Weighted Anderson clusters for the spin-1 Heisenberg J₁–J₂ chain with three-site exchange

Each site n ∈ ℤ has a spin Sₙ of length 1 (ħ = 1), and

H = Σₙ [Sₙ·Sₙ₊₁ + 1.5 Sₙ·Sₙ₊₂ + 0.5 {Sₙ·Sₙ₊₁, Sₙ₊₁·Sₙ₊₂}],

where braces are an anticommutator. Bound the ground-state energy per site, e, by sharing each coupling among its copies in a finite cluster, equally and then optimally.

Gaps come from the printed, rounded bounds.

If the translates of K add up to H, then e is at least K's lowest level. All bounds are verified and rounded outwards. On S₁S₂S₃, equal shares give

K = (1/2) (S₁·S₂ + S₂·S₃ + {S₁·S₂, S₂·S₃}) + (3/2) S₁·S₃.

For total spin 1, with S₁ + S₂ of length 0, 1 or 2, the matrix is [[−1, −5√3/3, 0], [−5√3/3, −1, −√15/6], [0, −√15/6, −4]]. The sectors of K begin at −1.5 for total spin 0 (1 multiplet), −(5 + √161)/4 ≈ −4.4221 for 1 (3), −1.5 for 2 (2) and 3.5 for 3 (1). So e ≥ −4.423.

On S₁…S₅, equal shares give

K = (1/4) (S₁·S₂ + S₂·S₃ + S₃·S₄ + S₄·S₅) + (1/2) (S₁·S₃ + S₂·S₄ + S₃·S₅) + (1/6) ({S₁·S₂, S₂·S₃} + {S₂·S₃, S₃·S₄} + {S₃·S₄, S₄·S₅}).

The lowest sectors of K begin at −3.262 for total spin 0 (6 multiplets), −3.7932 for 1 (15), −2.904 for 2 (15) and −1.508 for 3 (10). So e ≥ −3.794.

The lowest multiplet has ⟨S₁·S₂⟩ = −0.20, ⟨S₂·S₃⟩ = −0.06, ⟨S₃·S₄⟩ = −0.06 and ⟨S₄·S₅⟩ = −0.20; ⟨S₁·S₃⟩ = −1.44, ⟨S₂·S₄⟩ = −1.86 and ⟨S₃·S₅⟩ = −1.44; ⟨{S₁·S₂, S₂·S₃}⟩ = −2.46, ⟨{S₂·S₃, S₃·S₄}⟩ = −2.87 and ⟨{S₃·S₄, S₄·S₅}⟩ = −2.46. To first order, moving part of a positive coupling to a copy with a higher mean raises the level, though the joint optimum need not follow this for every copy. Optimizing and rounding gives

K = 0.15 S₁·S₂ + 0.35 S₂·S₃ + 0.35 S₃·S₄ + 0.15 S₄·S₅ + 1.05 S₁·S₃ − 0.6 S₂·S₄ + 1.05 S₃·S₅ − 0.05 {S₁·S₂, S₂·S₃} + 0.6 {S₂·S₃, S₃·S₄} − 0.05 {S₃·S₄, S₄·S₅}.

The lowest sectors of K begin at −3.15 for total spin 0, −3.5063 for 1, −3.473 for 2 and −3.186 for 3. So e ≥ −3.507. This cluster's −3.504 in the table below uses the shares before rounding.

Matrix-product states of bond dimension χ give e ≤ −2.903 (χ = 2), −3.188 (χ = 4), −3.217 (χ = 8), −3.241 (χ = 16), −3.248 (χ = 32) and −3.249 (χ = 48). The table has each cluster's lower bound with equal shares, that level's total spin, and the bound with optimized shares. A gap is the distance to −3.249 as a fraction of |e| ≈ 3.249.

cluster | states | equal shares | total spin | gap | optimized | gap | time
S₁S₂S₃ | 27 | −4.423 | 1 | 36% | −4.423 | 36% | 0.01 s
S₁…S₄ | 81 | −4.578 | 0 | 41% | −4.423 | 36% | 0.01 s
S₁…S₅ | 243 | −3.794 | 1 | 17% | −3.504 | 7.8% | 0.04 s
S₁…S₆ | 729 | −3.850 | 0 | 18% | −3.485 | 7.3% | 0.2 s
S₁…S₇ | 2187 | −3.496 | 1 | 7.6% | −3.441 | 5.9% | 0.5 s
S₁…S₈ | 6561 | −3.673 | 0 | 13% | −3.439 | 5.8% | 3 s
S₁…S₉ | 19683 | −3.450 | 1 | 6.2% | −3.361 | 3.4% | 8 s

So −3.361 ≤ e ≤ −3.249. The lower bound comes from the row S₁…S₉, by a separate certificate that is not printed. Optimized, S₁…S₇ already beats the −3.450 of nine spins with equal shares. On S₁…S₇ optimizing gains 0.055. With the rest kept equal, reweighting Sₙ·Sₙ₊₁ alone recovers 14% of the unrounded gain; Sₙ·Sₙ₊₂ alone, 72%; {Sₙ·Sₙ₊₁, Sₙ₊₁·Sₙ₊₂} alone, 82% (separate gains need not add up).

On S₁…S₉, the rounded shares below, listed from left to right, prove e ≥ −3.362. This cluster's −3.361 in the table above uses the shares before rounding. At the optimum, some state of the lowest level gives all copies of a term one mean. The means are uncertified.

term | copies' means at equal shares | new shares | common mean at the optimum | trial state
Sₙ·Sₙ₊₁ | −0.31, −0.01, −0.19, −0.11, −0.11, −0.19, −0.01, −0.31 | 0.03, 0.16, 0.17, 0.14, 0.14, 0.17, 0.16, 0.03 | −0.148 | −0.174
Sₙ·Sₙ₊₂ | −1.48, −1.56, −1.25, −1.13, −1.25, −1.56, −1.48 | 0.26, 0.01, 0.47, 0.02, 0.47, 0.01, 0.26 | −1.317 | −1.246
{Sₙ·Sₙ₊₁, Sₙ₊₁·Sₙ₊₂} | −2.62, −2.62, −2.26, −2.09, −2.26, −2.62, −2.62 | 0.01, 0.08, 0.08, 0.16, 0.08, 0.08, 0.01 | −2.475 | −2.413

Periodic rings have the uncertified energies per site −3.4345 for 8 sites (below [−3.361, −3.249]), −2.9939 for 9 (above) and −3.0526 for 10 (above).

With coupling J on {Sₙ·Sₙ₊₁, Sₙ₊₁·Sₙ₊₂}, the cluster S₁…S₅ has these rounded best shares. The upper bounds use χ ≤ 16.

J | equal-share bound | shares of Sₙ·Sₙ₊₁ | Sₙ·Sₙ₊₂ | {Sₙ·Sₙ₊₁, Sₙ₊₁·Sₙ₊₂} | e ≥ | e ≤
0.25 | −3.158 | 0.15, 0.35, 0.35, 0.15 | 0.89, −0.28, 0.89 | −0.01, 0.27, −0.01 | −2.876 | −2.650
0.75 | −4.451 | −0.06, 0.56, 0.56, −0.06 | 0.96, −0.42, 0.96 | 0.12, 0.51, 0.12 | −4.174 | −3.851
1 | −5.117 | −0.15, 0.65, 0.65, −0.15 | 0.9, −0.3, 0.9 | 0.25, 0.5, 0.25 | −4.849 | −4.470
1.5 | −6.463 | −0.2, 0.7, 0.7, −0.2 | 0.9, −0.3, 0.9 | 0.4, 0.7, 0.4 | −6.203 | −5.718